A static Holstein distortion of the spinless t–V model on the tetramerized chain at n = 1/2

Spinless fermions move on an infinite one-dimensional lattice with sites A, B, C, D, E, F, G and L in each cell. Each cell's bonds, with the far end's cell offset in brackets, are of three types:
  α (in tetramers): A–B, C–D, E–F, G–L, with t = 1, V = −0.5
  β (in tetramers): B–C, F–G, with t = 1, V = −0.5
  γ (between tetramers): D–E, L–A(1), with t = 0.7, V = −0.35
Each site has two bonds.

  H = Σ_bonds [−t T_ij + V q_i q_j],

with T_ij = c†_i c_j + h.c. and q_i = n_i − ½. There are n = 1/2 fermions per site, or 4 per cell, and e is the ground-state energy per site. A static distortion adds u n_i to H on B and C, and subtracts it on F and G, at an elastic cost Ku² per site, with |u| ≤ 4. For which K does the minimum of Φ = e(u) + Ku² provably lie at u ≠ 0, and where?

Bounds on e, Φ and |u| are rounded outwards (lower ones down, upper ones up), and the limits on K down. Gaps come from the printed numbers.

Lower bounds come from Anderson's argument. In a symmetry-averaged state equivalent terms have equal means, so one cell of H − μ Σ q_i has the same mean as any cluster operator h with the same total coefficient for each type of term. That mean is at least the lowest level of h over all particle numbers. The equivalent sites are A ~ D ~ E ~ L and B ~ C ~ F ~ G. At u ≠ 0 only the symmetries that keep the distortion count, so some types split. The coefficients are optimized on the sites B0 C0 D0 E0 F0 G0, and then on A0 B0 C0 D0 E0 F0 G0 L0 A1 B1 C1 D1 E1, in 2 s a point. Sites are named by position, so B1 is site B of cell 1. Upper bounds are from matrix-product states of bond dimension up to 56. The gap between the two is given relative to the energy 0.5495 that the undistorted trial state gains over uncorrelated sites, filled at random. At u = 0 these have energy 0.

At u = 0, with sites numbered from 1 as listed, the coefficients on six sites round to
  h = −4(T_23 + T_45)/2 − 2(T_12 + T_56)/2 − 1.4 T_34 − 2(q_2 q_3 + q_4 q_5)/2 − (q_1 q_2 + q_5 q_6)/2 − 0.7 q_3 q_4.
With 0, 1, 2, … fermions the lowest levels are about −0.93, −3.08, −4.37, −4.600, −4.37, −3.08, −0.93. The proved minimum gives e ≥ −4.6001/8 ≥ −0.5751.

At u = 2, the coefficients on six sites, at μ = 0, round to
  h = −2 T_23 − T_12 − 2 T_45 − T_56 − 1.4 T_34 − q_2 q_3 − 0.5 q_1 q_2 − q_4 q_5 − 0.5 q_5 q_6 − 0.7 q_3 q_4 + 0.21 q_1 + 3.79 q_2 − 3.79 q_5 − 0.21 q_6.
The levels are about −0.93, −5.08, −6.13, −6.353, −6.13, −5.08, −0.93. The proved minimum gives e ≥ −6.3529/8 ≥ −0.7942.

The table's other lower bounds, including all those on 13 sites, come from separate certificates that are not shown. Unless stated otherwise, what follows uses the better lower bound in each row.
u | lower bound, 6 sites | lower bound, 13 sites | upper bound | gap
0 | −0.5751 | −0.5526 | −0.5495 | 0.56%
0.25 | −0.5787 | −0.5564 | – | –
0.5 | −0.5895 | −0.5677 | −0.5648 | 0.53%
1 | −0.6331 | −0.6136 | −0.6115 | 0.38%
1.5 | −0.7035 | −0.6878 | −0.6867 | 0.20%
2 | −0.7942 | −0.7823 | −0.7819 | 0.073%
2.5 | −0.8975 | −0.8888 | −0.8886 | 0.036%
3 | −1.0081 | −1.0016 | −1.0015 | 0.018%
4 | −1.2408 | −1.2369 | – | –

The lattice distorts if some trial state has Φ below the lower bound at u = 0:
  u = 0.5: (−0.5526 + 0.5648)/0.5² proves it for K < 0.048
  u = 1: (−0.5526 + 0.6115)/1² proves it for K < 0.058
  u = 1.5: (−0.5526 + 0.6867)/1.5² proves it for K < 0.059
  u = 2: (−0.5526 + 0.7819)/2² proves it for K < 0.057
  u = 2.5: (−0.5526 + 0.8886)/2.5² proves it for K < 0.053
  u = 3: (−0.5526 + 1.0015)/3² proves it for K < 0.049
So u ≠ 0 for every K < 0.059. The bound from six sites would reach K < 0.051. If the trial energy at u = 0 were exact, the limit would be 0.062.

A symmetry reverses u, and e is concave in u since H is linear in it. So between grid points e lies above the chords of the lower bounds. At K = 0.048 the best trial state has Φ ≤ −0.7819 + 0.048 × 2² ≤ −0.5899.
range of u | slope of the chord | Φ is at least | verdict
0 to 0.25 | −0.0152 | −0.5539 | excluded
0.25 to 0.5 | −0.0452 | −0.5558 | excluded
0.5 to 1 | −0.0918 | −0.5657 | excluded
1 to 1.5 | −0.1484 | −0.5798 | excluded
1.5 to 2 | −0.189 | −0.5904 | possible
2 to 2.5 | −0.213 | −0.5926 | possible
2.5 to 3 | −0.2256 | −0.5888 | excluded
3 to 4 | −0.2353 | −0.5696 | excluded
Solving for the crossings, and rounding outwards, leaves 1.87 ≤ |u| ≤ 2.46.

At K = 0.033, u = 3 gives Φ ≤ −0.7045, which leaves 2.99 ≤ |u| ≤ 4. At K = 0.1, u = 0 gives Φ ≤ −0.5495, which leaves |u| ≤ 0.32. At K = 0.3, u = 0 gives Φ ≤ −0.5495, which leaves |u| ≤ 0.14.